Building Bazley's bound for ¹A₁, ³A₁ and ³B₂ in two electrons on charges 1/2, 3/2 and 1/2 (isosceles triangle with apex angle 90°, R = 1.5 bohr)

Two electrons move in the continuum around fixed point charges: X(1) and X(3) are each a distance R from X(2), at an angle of 90°, where R = 1.5. In atomic units Ĥ = h₁ + h₂ + 1/r₁₂, with h = −∇²/2 − (1/2)/r_X(1) − (3/2)/r_X(2) − (1/2)/r_X(3). Energies omit the Coulomb energy among the centres, 2·(3/4)/1.5 + (1/4)/2.121 ≈ 1.118. The point group is C2v, with X(1) at (0, 1.06, −0.64), X(2) at (0, 0, 0.42) and X(3) at (0, −1.06, −0.64). In each of the sectors ¹A₁ (totally symmetric), ³A₁ and ³B₂ (transforming like y), the levels are E₀ ≤ E₁ ≤ …, with each multiplet counted once. Which configurations carry the lower bound on E₀?

Bounds are rounded outwards (lower ones down, upper ones up). Gaps and percentages come from the printed numbers.

The states of h below −0.154 are counted by the eigenvalues above 1 of its Birman–Schwinger kernel. Expanding that in 1518 Sturmians, with a bound on the rest, shows that eigenvalue number 31 is at most 0.914, so there are only 30: 13×a₁ + 7×b₂ + 7×b₁ + 3×a₂. Gaussian orbitals |i⟩ approximate those, and 6×a₁ + 3×b₁ + 3×b₂ + a₂ more, marked °, allow for correlation. Bounds on their residuals prove h ≥ Σ eᵢ|i⟩⟨i| − 0.154(1 − P), where P projects on all 43. These are the main ones used below, with their radius about the centre of charge, their mean inverse distance from each kind of centre (which shows where they sit) and their e:

orbital | √⟨r²⟩ | ⟨1/r_X(1)⟩ | ⟨1/r_X(2)⟩ | e
1a₁ | 1.13 | 0.70 | 1.52 | −1.7962
2a₁ | 2.26 | 0.60 | 0.63 | −0.7856
1b₂ | 2.29 | 0.63 | 0.55 | −0.7786
3a₁ | 3.4 | 0.34 | 0.47 | −0.5834
4a₁ | 4.6 | 0.30 | 0.29 | −0.3611
2b₂ | 4.4 | 0.30 | 0.29 | −0.3601
5a₁ | 5.2 | 0.26 | 0.27 | −0.3410
3b₂ | 5.5 | 0.26 | 0.25 | −0.3394
7a₁ | 6.9 | 0.18 | 0.23 | −0.2848
7b₂ | 10 | 0.15 | 0.15 | −0.1914
14a₁° | 6.0 | 0.43 | 0.40 | −0.0650
8b₂° | 5.9 | 0.44 | 0.37 | −0.0604
17a₁° | 4.5 | 0.56 | 0.53 | 0.0021
18a₁° | 1.9 | 0.74 | 1.02 | 0.6064
10b₂° | 2.0 | 0.70 | 1.03 | 0.6979
19a₁° | 1.8 | 0.66 | 2.44 | 1.1275

Without repulsion a configuration has its bare energy, the sum of its e. A state with an electron outside P is only known to lie above −1.7962 − 0.154 = −1.9502, a ceiling on every bound from these orbitals. Bazley's projection restores part of the repulsion: by Cauchy–Schwarz, 1/r₁₂ is at least the operator that is (Q r₁₂ Q)⁻¹ on a set Q of configurations and 0 elsewhere, so that replacement lowers every level. A bound is set either by an eigenvalue of the matrix inside Q or by something left outside. Q starts from the lowest configuration. Each later step adds the lowest one outside if that holds the bound down, and otherwise the one that gains most at that step. The first few give a certificate: with their bare energies D on a diagonal and a rounded matrix M ≥ Q r₁₂ Q, completing squares in D + M⁻¹ − x leaves as many negative ones as there are eigenvalues below x. That is done with the exact M⁻¹ and shown rounded, without terms under 0.0005, and rounding M and x can leave it a little below the table's row for the same configurations. The conclusions use each table's last row, and not these short certificates.

¹A₁ has 19·20/2 (a₁⊗a₁) + 10·11/2 (b₂⊗b₂) + 10·11/2 (b₁⊗b₁) + 4·5/2 (a₂⊗a₂) = 310 configurations. From above, 256 correlated Gaussians give −2.7546, which leaves 0.8378 to recover from bare (1a₁)².

added to Q | its bare energy | bound set by | E₀ ≥ | recovered
(1a₁)² | −1.7962 − 1.7962 = −3.5924 | Q's matrix | −2.8765 | 85.4%
1a₁ 3a₁ | −1.7962 − 0.5834 = −2.3796 | Q's matrix | −2.8630 | 87.1%
1a₁ 19a₁° | −1.7962 + 1.1275 = −0.6687 | Q's matrix | −2.8553 | 88.0%
1a₁ 2a₁ | −1.7962 − 0.7856 = −2.5818 | Q's matrix | −2.8501 | 88.6%
1a₁ 7a₁ | −1.7962 − 0.2848 = −2.0810 | Q's matrix | −2.8465 | 89.0%
(2a₁)² | −0.7856 − 0.7856 = −1.5712 | Q's matrix | −2.8435 | 89.4%
1a₁ 17a₁° | −1.7962 + 0.0021 = −1.7941 | Q's matrix | −2.8407 | 89.7%
all 310 |  | Q's matrix | −2.7841 | 96.5%

For the first three, with x = −2.857:

rows of M | rows of M⁻¹, to four decimals | diagonal of D + M⁻¹ − x
1.398  −0.368  −0.159 | 0.7492  0.0917  0.0854 | 0.0138
−0.368  3.183  −0.189 | 0.0917  0.3276  0.0479 | 0.8050
−0.159  −0.189  1.598 | 0.0854  0.0479  0.6399 | 2.8282

The quadratic form is about 2.828(v₃ + 0.030v₁ + 0.017v₂)² + 0.804(v₂ + 0.112v₁)² + 0.0010v₁². Outside Q nothing is below 1a₁ 2a₁ at −2.5818, so E₀ ≥ −2.857, against the table's −2.8553.

³A₁ has 19·18/2 (a₁⊗a₁) + 10·9/2 (b₂⊗b₂) + 10·9/2 (b₁⊗b₁) + 4·3/2 (a₂⊗a₂) = 267 configurations. From above, 256 correlated Gaussians give −2.1625, which leaves 0.4193 to recover from bare 1a₁ 2a₁.

added to Q | its bare energy | bound set by | E₀ ≥ | recovered
1a₁ 2a₁ | −1.7962 − 0.7856 = −2.5818 | 1a₁ 3a₁ | −2.3796 | 48.2%
1a₁ 3a₁ | −1.7962 − 0.5834 = −2.3796 | Q's matrix | −2.1894 | 93.6%
2a₁ 3a₁ | −0.7856 − 0.5834 = −1.3690 | Q's matrix | −2.1861 | 94.4%
1a₁ 14a₁° | −1.7962 − 0.0650 = −1.8612 | Q's matrix | −2.1846 | 94.7%
1a₁ 5a₁ | −1.7962 − 0.3410 = −2.1372 | Q's matrix | −2.1831 | 95.1%
1a₁ 19a₁° | −1.7962 + 1.1275 = −0.6687 | Q's matrix | −2.1818 | 95.4%
2a₁ 18a₁° | −0.7856 + 0.6064 = −0.1792 | Q's matrix | −2.1806 | 95.7%
all 267 |  | Q's matrix | −2.1657 | 99.2%

For the first three, with x = −2.189:

rows of M | rows of M⁻¹, to four decimals | diagonal of D + M⁻¹ − x
2.55  −0.14  −0.35 | 0.3980  0.0191  0.0347 | 0.0052
−0.14  3.28  −0.20 | 0.0191  0.3067  0.0165 | 0.1161
−0.35  −0.20  4.13 | 0.0347  0.0165  0.2459 | 1.0659

The quadratic form is about 1.066(v₃ + 0.033v₁ + 0.015v₂)² + 0.116(v₂ + 0.160v₁)² + 0.0011v₁². Outside Q nothing is below 1a₁ 4a₁ at −2.1573, so E₀ ≥ −2.189, against the table's −2.1861.

³B₂ has 19·10 (a₁⊗b₂) + 10·4 (b₁⊗a₂) = 230 configurations. From above, 256 correlated Gaussians give −2.1488, which leaves 0.4260 to recover from bare 1a₁ 1b₂.

added to Q | its bare energy | bound set by | E₀ ≥ | recovered
1a₁ 1b₂ | −1.7962 − 0.7786 = −2.5748 | Q's matrix | −2.1779 | 93.2%
1b₂ 3a₁ | −0.7786 − 0.5834 = −1.3620 | Q's matrix | −2.1735 | 94.2%
1a₁ 3b₂ | −1.7962 − 0.3394 = −2.1356 | Q's matrix | −2.1718 | 94.6%
1a₁ 8b₂° | −1.7962 − 0.0604 = −1.8566 | Q's matrix | −2.1703 | 95.0%
1a₁ 10b₂° | −1.7962 + 0.6979 = −1.0983 | Q's matrix | −2.1689 | 95.3%
1a₁ 7b₂ | −1.7962 − 0.1914 = −1.9876 | Q's matrix | −2.1675 | 95.6%
2a₁ 1b₂ | −0.7856 − 0.7786 = −1.5642 | Q's matrix | −2.1669 | 95.8%
all 230 |  | Q's matrix | −2.1520 | 99.2%

For the first three, with x = −2.174:

rows of M | rows of M⁻¹, to four decimals | diagonal of D + M⁻¹ − x
2.53  −0.39  −0.59 | 0.4115  0.0376  0.0449 | 0.0107
−0.39  4.12  0.12 | 0.0376  0.2463  −0.0014 | 1.0583
−0.59  0.12  5.31 | 0.0449  −0.0014  0.1933 | 0.2317

The quadratic form is about 1.058(v₂ + 0.036v₁ − 0.001v₃)² + 0.232(v₃ + 0.194v₁)² + 0.0007v₁². Outside Q nothing is below 1a₁ 2b₂ at −2.1563, so E₀ ≥ −2.174, against the table's −2.1718.

Taking out of the full Q every configuration with an orbital of one symmetry lowers the bounds by:

orbitals | ¹A₁ | ³A₁ | ³B₂
a₁ | 0.8083 (to bare (1a₁)²) | 0.4161 (to bare 1a₁ 2a₁) | 0.4228 (to bare 1a₁ 1b₂)
b₂ | 0.0135 | 0.0029 | 0.4228 (to bare 1a₁ 1b₂)
b₁ | 0.0116 | 0.0020 | 0.0020
a₂ | 0.0003 | under 0.0001 | 0.0020

The full bounds took 18 s. In the vector that attains each (uncertified), the slack comes from the projected repulsion and from replacing h by e. Those two parts reach from the unrounded bound up to that vector's own true energy, and so need not add up to the gap to the Gaussians' upper bound. That gap is also given relative to the ionization energy (the ion's ground energy, from a separate trial function, less this level's upper bound: −1.796 + 2.754 = 0.958 for ¹A₁, −1.796 + 2.162 = 0.366 for ³A₁, −1.796 + 2.148 = 0.352 for ³B₂).

sector | leading weights | true − projected repulsion | ⟨h₁ + h₂⟩ − bare | gap
¹A₁ | (1a₁)² 0.938, 1a₁ 3a₁ 0.027, 1a₁ 2a₁ 0.018 | 0.7563 − 0.7227 = 0.0336 | 0.0023 | 0.0295 (3.1%)
³A₁ | 1a₁ 2a₁ 0.894, 1a₁ 5a₁ 0.038, 1a₁ 4a₁ 0.027 | 0.3729 − 0.3702 = 0.0027 | 0.0019 | 0.0032 (0.87%)
³B₂ | 1a₁ 1b₂ 0.920, 1a₁ 3b₂ 0.065, 1a₁ 8b₂° 0.0035 | 0.3834 − 0.3807 = 0.0027 | 0.0020 | 0.0032 (0.91%)